Extended Bose–Hubbard model on the plaquette square lattice at fixed chemical potential: moment bootstrap

Each site of the infinite plaquette square lattice (disjoint 2×2 plaquettes, joined by link bonds) holds any number of bosons, n = b†b. A site has 2 plaquette bonds and 2 link bonds.
H = −Σ_plaquette (b_i†b_j + h.c.) − ½ Σ_link (b_i†b_j + h.c.) + Σ_plaquette n_i n_j + ½ Σ_link n_i n_j + (5/2) Σ n_i(n_i − 1) − (11/2) Σ n_i.
Bound e, the lowest energy per site over all particle numbers.

Bounds and proved ranges are rounded outwards (lower ends down, upper ends up). Gaps come from the rounded bounds.

For a first lower bound, dropping (b_i − b_j)†(b_i − b_j) ≥ 0 and n_i n_j ≥ 0 from every bond leaves (5/2)n(n − 1) − (17/2)n on each site. For n = 0, 1, 2, … this convex function starts 0, −17/2, −12, −21/2, −4, so e ≥ −12.

Trial states give the upper bounds −5.584 from a mean-field product with ⟨n⟩ = 1.24 and |⟨b⟩| = 1.02; −5.766 from a product of clusters of 4 sites.

The bootstrap works with the moments of a large periodic lattice's ground state, which stays a ground state when averaged over the space group, complex conjugation and the global phase. Let 1 be a neighbour of site 0 across a plaquette bond and 2 be a neighbour across a link bond, and average over the choices. Then
e = −(11/2)⟨n⟩ + (5/2)⟨b†²b²⟩ − 2⟨b₀†b₁⟩ − ⟨b₀†b₂⟩ + ⟨n₀n₁⟩ + ½⟨n₀n₂⟩.
Minimizing this under constraints that the ground state obeys gives a lower bound. For any operators O, the matrix ⟨O†O′⟩ is positive (positivity), and ⟨[H, O]⟩ = 0 (stationarity). As no O can lower the energy, the matrix G(O, O′) = ½⟨O†[H, O′] + O′†[H, O]⟩ is positive too (stability). For example,
G(b, b) = (11/2)⟨n⟩ − 5⟨b†²b²⟩ + 2⟨b₀†b₁⟩ + ⟨b₀†b₂⟩ − 2⟨n₀n₁⟩ − ⟨n₀n₂⟩
G(b†, b†) = −11/2 + (15/2)⟨n⟩ + 5⟨b†²b²⟩ − 2⟨b₀†b₁⟩ − ⟨b₀†b₂⟩ + 2⟨n₀n₁⟩ + ⟨n₀n₂⟩
G(n, n) = 2⟨b₀†b₁⟩ + ⟨b₀†b₂⟩
G(b², b²) = 6⟨b†²b²⟩ − 10⟨b†³b³⟩ + 4⟨b₀†²b₀b₁⟩ + 2⟨b₀†²b₀b₂⟩ − 4⟨b₀†²b₁†b₀²b₁⟩ − 2⟨b₀†²b₂†b₀²b₂⟩
G(b†b², b†b²) = ½⟨b†²b²⟩ − (19/2)⟨b†³b³⟩ − 5⟨b†⁴b⁴⟩ + 4⟨b₀†²b₀b₁⟩ + 2⟨b₀†²b₀b₂⟩ − 2⟨b₀†²b₁†b₀²b₁⟩ − ⟨b₀†²b₂†b₀²b₂⟩ + 2⟨b₀†³b₀²b₁⟩ + ⟨b₀†³b₀²b₂⟩ − 2⟨b₀†³b₁†b₀³b₁⟩ − ⟨b₀†³b₂†b₀³b₂⟩
G(b†², b†²) = −12 + 48⟨n⟩ + 54⟨b†²b²⟩ + 10⟨b†³b³⟩ − 8⟨b₀†b₁⟩ − 4⟨b₀†b₂⟩ + 16⟨n₀n₁⟩ + 8⟨n₀n₂⟩ − 4⟨b₀†²b₀b₁⟩ − 2⟨b₀†²b₀b₂⟩ + 4⟨b₀†²b₁†b₀²b₁⟩ + 2⟨b₀†²b₂†b₀²b₂⟩
G(b, b†b²) = ½⟨b†²b²⟩ − 5⟨b†³b³⟩ + 2⟨b₀†²b₀b₁⟩ + ⟨b₀†²b₀b₂⟩ − 2⟨b₀†²b₁†b₀²b₁⟩ − ⟨b₀†²b₂†b₀²b₂⟩

The first rung is positivity for the operators 1, b₀², b₀³, and b, b† and n on site 0 and its 4 neighbours. Later rungs add stationarity and stability, which grow with the moments in use, and these groups of operators with their adjoints (not counting any that the first rung has):
hops (8 operators): b_i†b_j, n_j on bonds at site 0
far (40 operators): b within three steps
two-step (28 operators): b_i†b_k for two-step paths that contain site 0
cubics (42 operators): b_i, n_i b_i, n_i b_j, b_i†b_j² on the hops' bonds
pairs (17 operators): b_i², b_i b_j there
quartics (25 operators): b_i†²b_i², b_i†²b_i b_j, n_i n_j there
integers: ⟨O†(n₀ − m)(n₀ − m − 1)O′⟩ is positive, for m = 0…3 and O of degree 2 or less
Each dual certificate is checked in interval arithmetic. Its residual is controlled by a priori bounds ⟨b†ᵏbᵏ⟩ ≤ 2.7, 4.6, 6.3, 6.5, … for k = 1, 2, …, which follow from G(bᵏ, bᵏ) ≥ 0.

Each row keeps the earlier constraints. Where there was a choice, the first column shows the gap that each candidate would leave, and the best was taken. Gaps to −5.766 are relative to the size of the best trial state's hopping energy, which is 3.22.
gap if added | added | moments | largest matrix | e ≥ | gap | seconds (other candidates excluded)
– | first rung | 15 | 6 | −7.563 | 56% | 0.02
– | stationarity and stability | 46 | 6 | −7.563 | 56% | 0.03
hops 15%, far 56%, two-step 28%, cubics 29%, pairs 56%, quartics 48%, integers 49% | hops | 201 | 14 | −6.253 | 15% | 0.1
far 15%, two-step 11%, cubics 11%, pairs 12%, quartics 10%, integers 15% | quartics | 445 | 39 | −6.100 | 10% | 0.3
far 10%, two-step 7.5%, cubics 9.4%, pairs 10%, integers 10% | two-step | 587 | 67 | −6.006 | 7.5% | 0.6
far 7.2%, cubics 6.6%, pairs 7.1%, integers 7.4% | cubics | 1393 | 67 | −5.977 | 6.6% | 4
far 5.1%, pairs 6.5%, integers 6.6% | far | 2897 | 67 | −5.929 | 5.1% | 22
pairs 5.1%, integers 5.0% | integers | 2921 | 67 | −5.928 | 5.0% | 26
– | pairs | 2921 | 67 | −5.928 | 5.0% | 27
The last rung has 205 stationarity equations. Its gap is 8.3% without stability, 7.0% without hops, 6.8% without cubics, 6.5% without far, 6.3% without two-step, 6.2% without quartics, 5.2% without stationarity, 5.1% without integers and still 5.0% without pairs.

Some optimal moments of the first and last rungs follow. They are uncertified, and quantities at an optimum use their unrounded values. Extremizing a moment on the last rung, with the energy held below the best trial state's, proves a range for it. A dash marks a first-rung moment that isn't in e, or a range that wasn't calculated.
moment | first rung | last rung | proved range
⟨n⟩ | 1.38 | 1.27 | 1.15 to 1.36
⟨b†²b²⟩ | 0.52 | 0.84 | 0.61 to 1.06
⟨b₀†b₁⟩ | 1.38 | 1.12 | 0.92 to 1.22
⟨b₀†b₂⟩ | 1.375 | 1.045 | –
⟨n₀n₁⟩ | 1.891 | 1.448 | –
⟨b†³b³⟩ | – | 0.263 | –
At the last optimum, G(b, b†b²)² ≤ G(b, b) G(b†b², b†b²) reads 0.450² ≤ 1.61 × 1.62. The density is strictly between 1 and 2, which excludes a Mott insulator of integer filling. In all, −5.928 ≤ e ≤ −5.766. Fitted to the last rung's moments, the operator A ≈ b₀ + 0.65n₀b₀ − 0.69 Σ_plaquette b_j − 0.34 Σ_link b_j + 0.1n₀ Σ_plaquette b_j + 0.012n₀ Σ_link b_j + 0.089 Σ_plaquette n_j b_j + 0.019 Σ_link n_j b_j has ⟨A†A⟩ = 0.011 before rounding, against 1.3 for its first term alone, so its square is a nearly tight constraint.

With stationarity, stability, hops, quartics and two-step added, at other chemical potentials:
coefficient of Σ n | e ≥ | trial state's e | ⟨n⟩
−3 | −3.25 | −3.02 | 0.72 to 1.07
−17/4 | −4.53 | −4.29 | 0.89 to 1.23
−27/4 | −7.70 | −7.43 | 1.22 to 1.56
−8 | −9.59 | −9.31 | 1.38 to 1.72